Rydberg blockade on a 13-site fragment of the face-centred cubic lattice, at detuning Δ = −1

Among 13 atoms, the blockaded pairs are 1–3, 1–7, 1–9, 2–4, 2–7, 2–10, 3–5, 3–8, 3–9, 4–6, 4–10, 4–11, 5–8, 6–11, 7–9, 7–10, 7–12, 7–13, 9–12, 10–13. No such pair may be doubly excited. In units of half the Rabi frequency, H = −Σ σˣᵢ − Δk on the allowed configurations, where k counts excited atoms and Δ = −1. Bound the lowest energy E₀.

Bounds, including those on Hψ/ψ, ⟨k⟩ and the cliques' levels, are rounded outwards (lower ones down, upper ones up). Widths come from the printed bounds.

Keeping the blockade only inside the cliques {1,3,9}, {2,7,10}, {4,6,11}, {5,8}, {12}, {13} enlarges the space, which can only lower the energy. Each clique is then a superatom whose drive grows as √size, with lowest level −(−1 + √(1 + 4×3))/2 > −1.303, −(−1 + √(1 + 4×2))/2 = −1 and −(−1 + √(1 + 4×1))/2 > −0.619, so E₀ ≥ −3×1.303 − 1 − 2×0.619 = −6.147.

Off-diagonal elements are ≤ 0, so E₀ ≥ min Hψ/ψ for any ψ > 0 (Barta). The N(k) configurations with k excitations leave at most F(k) atoms free to be excited. Take ψ = 0.49ᵏ. Then Hψ/ψ (last column) is lowest for an excited set that leaves the most free:
k | N | such a set | its free atoms | F | −k/0.49 + k − 0.49F ≥
0 | 1 | {} | {1…13} | 13 | −6.37
1 | 13 | {5} | {1,2,4,6,7,9…13} | 10 | −5.95
2 | 58 | {1,12} | {2,4,5,6,8,10,11,13} | 8 | −6.01
3 | 109 | {1,5,12} | {2,4,6,10,11,13} | 6 | −6.07
4 | 88 | {1,2,12,13} | {5,6,8,11} | 4 | −6.13
5 | 32 | {1,2,5,12,13} | {6,11} | 2 | −6.19
6 | 4 | {1,2,5,6,12,13} | {} | 0 | −6.25
So this ψ gives E₀ ≥ −6.37. From above, ψ = 0.45ᵏ weights the rows by N×0.2025ᵏ ≈ 1, 2.63, 2.38, 0.905, 0.148, 0.0109, 0.000276. The unrounded weights give ⟨k⟩ ≥ 1.519, so E₀ ≤ −(−1 + 2/0.45)⟨k⟩ ≤ −5.23.

Now let ψ be any function of k. Barta gives E₀ ≥ −6.05 if every ratio r(k) = ψ(k+1)/ψ(k) has F(k)r(k) ≤ 6.05 + k − k/r(k−1). Rounding each down:
  r(0) = 6.05/13 → 0.465
  r(1) = (6.05 + 1 − 1/0.465)/10 → 0.489
  r(2) = (6.05 + 2 − 2/0.489)/8 → 0.495
  r(3) = (6.05 + 3 − 3/0.495)/6 → 0.498
  r(4) = (6.05 + 4 − 4/0.498)/4 → 0.504
  r(5) = (6.05 + 5 − 5/0.504)/2 → 0.564
and finally 6.05 + 6 − 6/0.564 ≈ 1.4 ≥ 0. This is a tridiagonal eigenproblem with squared off-diagonals (k+1)F(k) = 13, 20, 24, 24, 20, 12. Rayleigh's upper bound replaces F(k) by its mean (k+1)N(k+1)/N(k), giving 13, 2²×58/13 ≈ 17.8, 3²×109/58 ≈ 16.9, 4²×88/109 ≈ 12.9, 5²×32/88 ≈ 9.09, 6²×4/32 ≈ 4.50.

Or each excited atom brings its own factor:
atoms | neighbours | factor | true occupation ≈
5, 6, 8, 11 | 5: {3,8} | 0.46 | 0.14
12, 13 | 12: {7,9} | 0.54 | 0.19
1, 2 | 1: {3,7,9} | 0.54 | 0.15
3, 4 | 3: {1,5,8,9} | 0.34 | 0.06
9, 10 | 9: {1,3,7,12} | 0.37 | 0.07
7 | 7: {1,2,9,10,12,13} | 0.34 | 0.03
Of the 305 configurations, none is worse than the first of these three:
  {3,4,7} excited, none free: 3 − 3/0.34 ≥ −5.824
  none excited, all free: −4×0.54 − 3×0.34 − 4×0.46 − 2×0.37 ≥ −5.760
  {1,2,5,6,12,13} excited, none free: 6 − 4/0.54 − 2/0.46 ≥ −5.756
So E₀ ≥ −5.824, against −6.37 with one factor.

Barta's and Rayleigh's bounds, each optimized separately, with parameters counted after symmetry and widths relative to the 5.3528 that driving provably gains:
  ψ(k), from the two tridiagonal eigenvalues (6 parameters): [−6.0444, −5.2511], 15%
  a factor per excited atom (6 parameters): [−5.7633, −5.3480], 7.8%
  × a function of k (11 parameters): [−5.5859, −5.3495], 4.4%
  × a factor per free atom (15 parameters): [−5.3734, −5.3527], 0.39%
  × second-neighbour pair factors (23 parameters): [−5.3602, −5.3527], 0.14%
  eigenvector (all 305 configurations): [−5.3529, −5.3528]

Elsewhere ψ(k) gives [−2.83, −2.69] at Δ = −4, [−8.50, −7.02] at Δ = 0, [−16.40, −14.21] at Δ = 2 and [−120.60, −120.22] at Δ = 20. For large Δ the ends approach −6Δ − 12/Δ and −6Δ − 4.50/Δ.